Two qubits with XX coupling, and two modes with transverse and anisotropic coupling

With Pauli matrices X, Y, Z and untruncated oscillators a and b, in units of a's quantum,
H = 0.5Z₁ + Z₂ + 0.25X₁X₂ + a†a + b†b + 0.6(X₁ + X₂)(a + a†) + [(0.4(X₁ + X₂) − 0.2i(Y₁ + Y₂))b† + h.c.].
Bound the ground energy E from below, by sums of squares and by constraints on the ground state's moments.

Bounds are rounded outwards (lower ones down, upper ones up). Gaps and percentages come from the printed numbers, unless stated otherwise.

H is real and commutes with Z₁Z₂(−1)^(a†a + b†b). A Ritz state with up to 16 quanta gives E ≤ −2.21988945, which is S ≈ 0.699 below the uncoupled level at −1.521. Dropping the squares A†A with A = 0.6(X₁ + X₂) + a and A†A with A = 0.4(X₁ + X₂) − 0.2i(Y₁ + Y₂) + b leaves −1.12 + 0.34Z₁ + 0.84Z₂ − 0.79X₁X₂ − 0.08Y₁Y₂, so E ≥ −2.4972, a gap of 0.40 S.

Any other squares A†A may be dropped too, if what remains acts on the qubits alone. Letting A combine a, a†, b, b† and qubit operators of the same symmetry gives −2.2745, closing 80% of that gap. Further terms in A, the best pair first, with the runners-up in brackets:
X₁X₂a and X₁X₂a†: −2.2459, 91% closed (in their place, the pair with Z₁a would reach about −2.2514 and that with Z₁Z₂b −2.2523).
X₁X₂b and X₁X₂b†: −2.2351, 95% closed (in their place, the pair with Z₁b would reach about −2.2397 and that with Z₁Z₂b −2.2404).
Z₂b and Z₂b†: −2.2303, 96% closed (in their place, the pair with iX₁Y₂b would reach about −2.2303 and that with Z₁a −2.2311).
iY₁X₂b and iY₁X₂b†: −2.2255, 98% closed (in their place, the pair with Z₁b would reach about −2.2257 and that with iY₁X₂a −2.2271).

Pruned and rounded, such a certificate is H = R + Σ Qᵢⱼvᵢ†vⱼ, with Q positive semidefinite and given by its lower triangle:
v = (X₁, iY₁, X₂, iY₂, X₁Z₂, iZ₁Y₂, a, a†, b, b†),
Q = [0.713; −0.223, 0.087; 0.5, −0.147, 0.527; −0.476, 0.162, −0.239, 0.378; 0.24, −0.087, −0.028, −0.27, 0.307; −0.057, 0.018, −0.021, 0.048, −0.041, 0.009; 0.447, −0.056, 0.545, −0.135, −0.111, −0.018, 0.947; 0.153, −0.056, 0.055, −0.135, 0.111, −0.018, 0, 0.053; 0.396, −0.208, 0.435, −0.227, −0.045, −0.004, −0.014, 0.073, 0.988; 0.004, −0.008, −0.035, −0.027, 0.045, −0.004, −0.073, 0.014, 0, 0.012].
Expanding reproduces H's terms with oscillators, for example:
X₁a: 0.447 + 0.153 = 0.6
X₂a: 0.545 + 0.055 = 0.6
X₁b: 0.396 + 0.004 = 0.4
iY₁b: 0.208 − 0.008 = 0.2
X₂b: 0.435 − 0.035 = 0.4
iY₂b: 0.227 − 0.027 = 0.2
a†a: 0.947 + 0.053 = 1
b†b: 0.988 + 0.012 = 1
iY₁a: 0.056 − 0.056 = 0
iY₂a: 0.135 − 0.135 = 0
What remains is R = −2.086 − 0.042(Z₁ − Z₂) − 0.21(X₁X₂ + Y₁Y₂) − 0.216Z₁Z₂, whose lowest eigenvalue gives E ≥ −2.302. This short version closes 70% of the first gap.

Allowing every A that is linear in the oscillators is the same as minimizing ⟨H⟩ over moments of degree 2 with all ⟨A†A⟩ ≥ 0, and gives −2.2236. An eigenstate also has ⟨[H, O]⟩ = 0, which that optimum violates. Of the most violated cases, these four gain most, with shares from unrounded bounds:
[H, Z₁X₂b] = −0.4Z₁ + 0.2(X₁X₂ − Z₁Z₂) − 0.4iY₁X₂ − 0.5iY₁b − Z₁X₂b + 2iZ₁Y₂b − 1.2i(Y₁X₂ab + Y₁X₂a†b) − 0.4(X₁X₂b² − X₁X₂b†b − Z₁Z₂b² + Z₁Z₂b†b) − 0.8i(Y₁X₂b² + Y₁X₂b†b) has the mean −0.13. Imposed alone, it closes 33% of what is left.
[H, X₁Z₂b] = −0.4Z₂ + 0.2(X₁X₂ − Z₁Z₂) − 0.4iX₁Y₂ − 0.5iY₂b − X₁Z₂b + iY₁Z₂b − 1.2i(X₁Y₂ab + X₁Y₂a†b) − 0.4(X₁X₂b² − X₁X₂b†b − Z₁Z₂b² + Z₁Z₂b†b) − 0.8i(X₁Y₂b² + X₁Y₂b†b) has the mean −0.13. Imposed alone, it closes 33% of what is left.
[H, X₂b] = −0.4 − 0.2Z₂ − 0.4X₁X₂ + 0.2iY₁X₂ − X₂b + 2iY₂b + 0.4(Z₂b² − Z₂b†b) has the mean −0.046. Imposed alone, it closes 21% of what is left.
[H, iY₂b] = −0.2 − 0.4Z₂ − 0.4iX₁Y₂ − 0.2Y₁Y₂ + 2X₂b − iY₂b − 0.5X₁Z₂b − 1.2(Z₂ab + Z₂a†b) − 0.8(Z₂b² + Z₂b†b) has the mean 0.13. Imposed alone, it closes 20% of what is left.
A ground state has ⟨O†[H, O]⟩ ≥ 0 as well, since O cannot lower its energy. The cases that limit the fourth moments are
O = a²: ⟨1.2(X₁a†²a + X₂a†²a) + 2a†²a²⟩ ≤ 0.
O = ab: ⟨0.4(X₁a†b†a + X₂a†b†a) − 0.2i(Y₁a†b†a + Y₂a†b†a) + 0.6(X₁a†b†b + X₂a†b†b) + 2a†b†ab⟩ ≤ 0.
O = b²: ⟨0.8(X₁b†²b + X₂b†²b) − 0.4i(Y₁b†²b + Y₂b†²b) + 2b†²b²⟩ ≤ 0.

In the table O runs over the products whose commutator fits the degree, and ⟨Oᵢ†[H, Oⱼ]⟩ is a positive matrix.
constraints | moments | lower bound | gap/S | time
degree 2: squares | 65 | −2.2236 | 0.0053 | 20 ms
and [H, O] | 65 | −2.22062 | 0.0010 | 20 ms
and O†[H, O] | 65 | −2.22062 | 0.0010 | 40 ms
degree 4: squares alone | 291 | −2.2236 | 0.0053 | 0.3 s
and O†[H, O] for O = a², ab, b² | 291 | −2.22047 | 8.3e-4 | 0.2 s
and [H, O] | 291 | −2.219922 | 4.7e-5 | 0.3 s
and O†[H, O] | 291 | −2.21988947* | 2.9e-8 | 0.8 s
*Proved, but the solver was too inaccurate to tell whether these constraints give more.
Squares of degree 4 alone gain nothing, as their quartic terms cannot cancel. The solver's residuals are bounded with the ground state's ‖aᵏψ‖ ≤ 1.2ᵏ and ‖bᵏψ‖ ≤ 1.2ᵏ, which follow from taking those powers for O. Maximizing ⟨H⟩ under the last row's constraints gives E ≤ −2.2129 with no trial state.

With ⟨H⟩ held below the Ritz bound, the sixth row encloses these moments of the equal mixture of ground states:
moment | first row's optimum (uncertified) | proved
⟨Z₁⟩ | −0.400 | [−0.392, −0.389]
⟨Z₂⟩ | −0.583 | [−0.5969, −0.5961]
⟨X₁X₂⟩ | 0.744 | [0.7137, 0.7147]
⟨X₁a⟩ | −0.971 | [−0.957, −0.955]
⟨X₂a⟩ | −0.871 | [−0.8540, −0.8529]
⟨X₁b⟩ | −0.617 | [−0.6061, −0.6051]
⟨iY₁b⟩ | 0.013 | [0.0191, 0.0198]
⟨X₂b⟩ | −0.545 | [−0.5331, −0.5322]
⟨iY₂b⟩ | 0.007 | [0.0243, 0.0247]